How low can the lattice energy of rigid-ion Y₂O₂S be, over all crystal structures?

Ions are modelled as classical hard spheres with central point charges: Y³⁺ of radius 0.9 Å, O²⁻ of radius 1.4 Å and S²⁻ of radius 1.85 Å. Two ions that don't overlap have the energy Z_i Z_j/r, with r in Å, so the unit is e²/(4πε₀ Å), about 14.4 eV. The radii only define a model, which needn't reproduce a real compound. Bound E₀, the infimum of the Ewald energy per formula unit over all periodic arrangements with the composition Y₂O₂S, at any density and with any cell.

Bounds are rounded outwards (lower ones down, upper ones up), and the separate crystals' energies up. Gaps come from the printed bounds, as does the final percentage saved, which is rounded up.

Onsager spreads each charge over its ion's surface. By Newton's theorem no pair energy changes, and the total with the self-energies Z²/(2R) is a nonnegative field energy. So E₀ ≥ −(18/0.9 + 8/1.4 + 4/1.85)/2 ≈ −(20 + 5.7143 + 2.1622)/2 ≥ −13.94. Shells of like sign may overlap, since that only lowers their repulsion. So the cations' shells can grow by δ if the anions' shrink by δ. The best δ solves 18/(0.9 + δ)² = 8/(1.4 − δ)² + 4/(1.85 − δ)², and δ = 0.42 gives E₀ ≥ −(18/1.32 + 8/0.98 + 4/1.43)/2 ≈ −(13.6364 + 8.1633 + 2.7972)/2 ≥ −12.30.

The contact distances are Y–Y 1.8, Y–O 2.3, Y–S 2.75, O–O 2.8, O–S 3.25, S–S 3.7, and the radius ratios are 0.64 and 0.49. Each structure type (or its antitype) below has its free parameters tuned within a range and is shrunk until ions touch. Only the nearest shells are listed.
type | O around Y | S around Y | touching, to 0.5% | volume (Å³) | E, at most
La₂O₂S (c/a = 1.68) | 4 at 2.30, 1 at 4.15 | 3 at 2.84, 3 at 4.79 | Y–O, O–O, O–S | 82.8 | −10.381
The first is P-3m1 with a = 3.849 and c/a = 1.676, Y at (1/3, 2/3, 0.275), O at (1/3, 2/3, 0.632), S at (0, 0, 0). Separate crystals, (2/3) Y₂O₃ (corundum type, −10.881 each) + (1/3) Y₂S₃ (corundum type, −9.047 each), give −10.269.
The La₂O₂S type lies 1.919 above the better smearing bound. No shells overlap in it, so all of that is field energy.

More generally, replace each pair energy by a smooth h_ij(r) that is no larger beyond contact. If the matrix of Fourier transforms ĥ_ij(k) is positive semidefinite, the sum of h over all pairs and self-pairs is a sum of squares over k, so E₀ ≥ −[2h_YY(0) + 2h_OO(0) + h_SS(0)]/2. A semidefinite program takes h_ij as a Gaussian-smoothed pair energy plus a polynomial in r² times a Gaussian, and interval arithmetic verifies it. Its dual is the relaxed optimum, a set of neighbour shells (uncertified, and counted only above 0.02 neighbours) that no crystal need have. Gaps are relative to the best lattice energy found.
method | O touching Y | S touching Y | h_YY(0), h_OO(0), h_SS(0) | lower bound | gap | seconds (per Gaussian width)
ionic radii | – | – | 10.000, 2.857, 2.162 | −13.94 | 34% | –
shifted radii | – | – | 6.818, 4.082, 2.797 | −12.30 | 18% | –
degree 3 | 6.73 | 2.63 | 6.008, 3.857, 2.683 | −11.207 | 8.0% | 0.7
degree 7 | 5.85 | 2.43 | 5.420, 4.086, 2.798 | −10.905 | 5.0% | 0.7
degree 15 | 5.76 | 2.3 | 5.4080, 4.0760, 2.7703 | −10.870 | 4.7% | 1.6
degree 23 | 5.76 | 2.3 | 5.403, 4.080, 2.772 | −10.869 | 4.7% | 3.1
So −10.869 ≤ E₀ ≤ −10.381.

nearest shells | relaxed optimum | La₂O₂S type
Y around Y | 12.6 at 3.55, 17.2 at 5.59 | 3 at 3.66, 6 at 3.85
O around Y | 5.76 at 2.30, 6.27 at 3.95 | 4 at 2.30, 1 at 4.15
S around Y | 2.3 at 2.75, 1.84 at 4.47 | 3 at 2.84, 3 at 4.79
O around O | 8.2 at 2.80, 12.5 at 4.36 | 3 at 2.80, 6 at 3.85
S around O | 3.78 at 3.25, 5.71 at 4.85 | 3 at 3.25, 3 at 4.64
S around S | 1.5 at 5.34, 9.9 at 6.26 | 6 at 3.85, 2 at 6.45
Without the hard cores between like charges, the bound falls to −10.999, and the optimum has O–O pairs at 2.59 and O–S pairs at 3.16.

So forming Y₂O₂S from the separate crystals above can save at most 5.9% of their lattice energy.